A sum of squares for two coupled anharmonic coordinates

(a) A particle in two dimensions has H = −∇² + V with V = x⁴/2 + y⁴/4 − xy²/2 + y² (ħ²/2m = 1). E₀ is its lowest energy. Enclose E₀ between a sum of squares and a Gaussian.
(b) As in (a), with V = x⁴/2 + y⁴/2 − xy²/2 + y².
(c) As in (a), with V = x⁴/2 + 9y⁴ − xy²/2 + y².

Bounds are rounded outwards (lower ones down, upper ones up). Gaps and percentages come from the rounded numbers as printed.

(a) For any real vector field W, H = ΣAᵢ†Aᵢ + U with Aᵢ = ∂ᵢ + Wᵢ and U = V + div W − |W|². So E₀ ≥ min U.

W = (4x/5, 4y/5) has div W = 8/5 and |W|² = 16x²/25 + 16y²/25, so
  U = x⁴/2 + y⁴/4 − xy²/2 − 16x²/25 + 9y²/25 + 8/5
    = (1/2)(x² − y²/3 − 16/25)² + (7/36)(y² − 12/25)² + (1/3)(xy − 3y/4)² + 7y²/48 + 844/625
and E₀ ≥ 844/625 > 1.35.

W = (2x/3, y) has div W = 5/3 and |W|² = 4x²/9 + y², so
  U = x⁴/2 + y⁴/4 − xy²/2 − 4x²/9 + 5/3
    = (1/2)(x² − y²/4 − 4/9)² + (7/32)(y² − 52/63)² + (1/4)(xy − y)² + 1609/1134
and E₀ ≥ 1609/1134 > 1.41.

W = (2x/3 − 1/12, y) has div W = 5/3 and |W|² = 4x²/9 + y² − x/9 + 1/144, so
  U = x⁴/2 + y⁴/4 − xy²/2 − 4x²/9 + x/9 + 239/144
    = (1/2)(x² − y²/6 − 19/36)² + (17/72)(y² − 6x/17 − 55/102)² + (1/6)(xy − y)² + (11/204)(x + 13/66)² + 6889/4752
and E₀ ≥ 6889/4752 > 1.44.

W = (4x/5 − 3y²/10, 11y/10) has div W = 19/10 and |W|² = 9y⁴/100 − 12xy²/25 + 16x²/25 + 121y²/100, so
  U = x⁴/2 + 4y⁴/25 − xy²/50 − 16x²/25 − 21y²/100 + 19/10
    = (1/2)(x² − 13/20)² + (4/25)(y² − x/16 − 21/32)² + (3/320)(x − 7/10)² + 6461/4000
and E₀ ≥ 6461/4000 > 1.61.

Upper bound. Let ψ² be Gaussian with variances (α, β) and mean (x₀, 0), so that its kinetic energy is 1/(4α) + 1/(4β). Here ⟨V⟩ = x₀⁴/2 + 3x₀²α + 3α²/2 + 3β²/4 − x₀β/2 + β. With α = 2/5, β = 2/5 and x₀ = 0, E₀ ≤ (5/8 + 5/8) + (6/25 + 3/25 + 2/5) = 201/100 = 2.01.

So 1.61 ≤ E₀ ≤ 2.01, a gap of 20% of the zero-point energy. Numerically (uncertified) E₀ ≈ 1.970. On the same scale the lower bounds 1.35, 1.41, 1.44 and 1.61 miss it by 31%, 28%, 27% and 18%, and the upper by 2.0%.

(b) W = (4x/5, 4y/5) has div W = 8/5 and |W|² = 16x²/25 + 16y²/25, so
  U = x⁴/2 + y⁴/2 − xy²/2 − 16x²/25 + 9y²/25 + 8/5
    = (1/2)(x² − y²/4 − 16/25)² + (15/32)(y² − 4/75)² + (1/4)(xy − y)² + 5227/3750
and E₀ ≥ 5227/3750 > 1.39.

W = (2x/3, y) has div W = 5/3 and |W|² = 4x²/9 + y², so
  U = x⁴/2 + y⁴/2 − xy²/2 − 4x²/9 + 5/3
    = (1/2)(x² − y²/4 − 4/9)² + (15/32)(y² − 52/135)² + (1/4)(xy − y)² + 3641/2430
and E₀ ≥ 3641/2430 > 1.49.

W = (3x/4 − 3/16, 5y/4) has div W = 2 and |W|² = 9x²/16 + 25y²/16 − 9x/32 + 9/256, so
  U = x⁴/2 + y⁴/2 − xy²/2 − 9x²/16 − 9y²/16 + 9x/32 + 503/256
    = (1/2)(x² − 11/16)² + (1/2)(y² − x/2 − 9/16)² + 201/128
and E₀ ≥ 201/128 > 1.57.

W = (4x/5 − 3y²/10, 6y/5) has div W = 2 and |W|² = 9y⁴/100 − 12xy²/25 + 16x²/25 + 36y²/25, so
  U = x⁴/2 + 41y⁴/100 − xy²/50 − 16x²/25 − 11y²/25 + 2
    = (1/2)(x² − 13/20)² + (41/100)(y² − x/41 − 22/41)² + (2/205)(x − 11/20)² + 6671/4000
and E₀ ≥ 6671/4000 > 1.66.

Upper bound. Here ⟨V⟩ = x₀⁴/2 + 3x₀²α + 3α²/2 + 3β²/2 − x₀β/2 + β. With α = 2/5, β = 2/5 and x₀ = 0, E₀ ≤ (5/8 + 5/8) + (6/25 + 6/25 + 2/5) = 213/100 = 2.13.

So 1.66 ≤ E₀ ≤ 2.13, a gap of 23% of the zero-point energy. Numerically (uncertified) E₀ ≈ 2.074. On the same scale the lower bounds 1.39, 1.49, 1.57 and 1.66 miss it by 33%, 28%, 24% and 20%, and the upper by 2.7%.

(c) W = (x, y) has div W = 2 and |W|² = x² + y², so
  U = x⁴/2 + 9y⁴ − xy²/2 − x² + 2
    = (1/2)(x² − y²/2 − 1)² + (71/8)(y² − 4/71)² + (1/2)(xy − y/2)² + 3y²/8 + 209/142
and E₀ ≥ 209/142 > 1.471.

W = (2x/3, 2y) has div W = 8/3 and |W|² = 4x²/9 + 4y², so
  U = x⁴/2 + 9y⁴ − xy²/2 − 4x²/9 − 3y² + 8/3
    = (1/2)(x² − y²/2 − 4/9)² + (71/8)(y² − 134/639)² + (1/2)(xy − y/2)² + 3y²/8 + 2783/1278
and E₀ ≥ 2783/1278 > 2.177.

W = (3x/4 − 3/40, 9y/4) has div W = 3 and |W|² = 9x²/16 + 81y²/16 − 9x/80 + 9/1600, so
  U = x⁴/2 + 9y⁴ − xy²/2 − 9x²/16 − 65y²/16 + 9x/80 + 4791/1600
    = (1/2)(x² − 137/240)² + 9(y² − x/36 − 65/288)² + (1/720)(x − 1/8)² + 34171/14400
and E₀ ≥ 34171/14400 > 2.372.

Upper bound. Here ⟨V⟩ = x₀⁴/2 + 3x₀²α + 3α²/2 + 27β² − x₀β/2 + β. With α = 1/2, β = 1/6 and x₀ = 0, E₀ ≤ (1/2 + 3/2) + (3/8 + 3/4 + 1/6) = 79/24 < 3.292.

So 2.372 ≤ E₀ ≤ 3.292, a gap of 29% of the zero-point energy. Numerically (uncertified) E₀ ≈ 3.2158. On the same scale the lower bounds 1.471, 2.177 and 2.372 miss it by 54%, 32% and 26%, and the upper by 2.4%.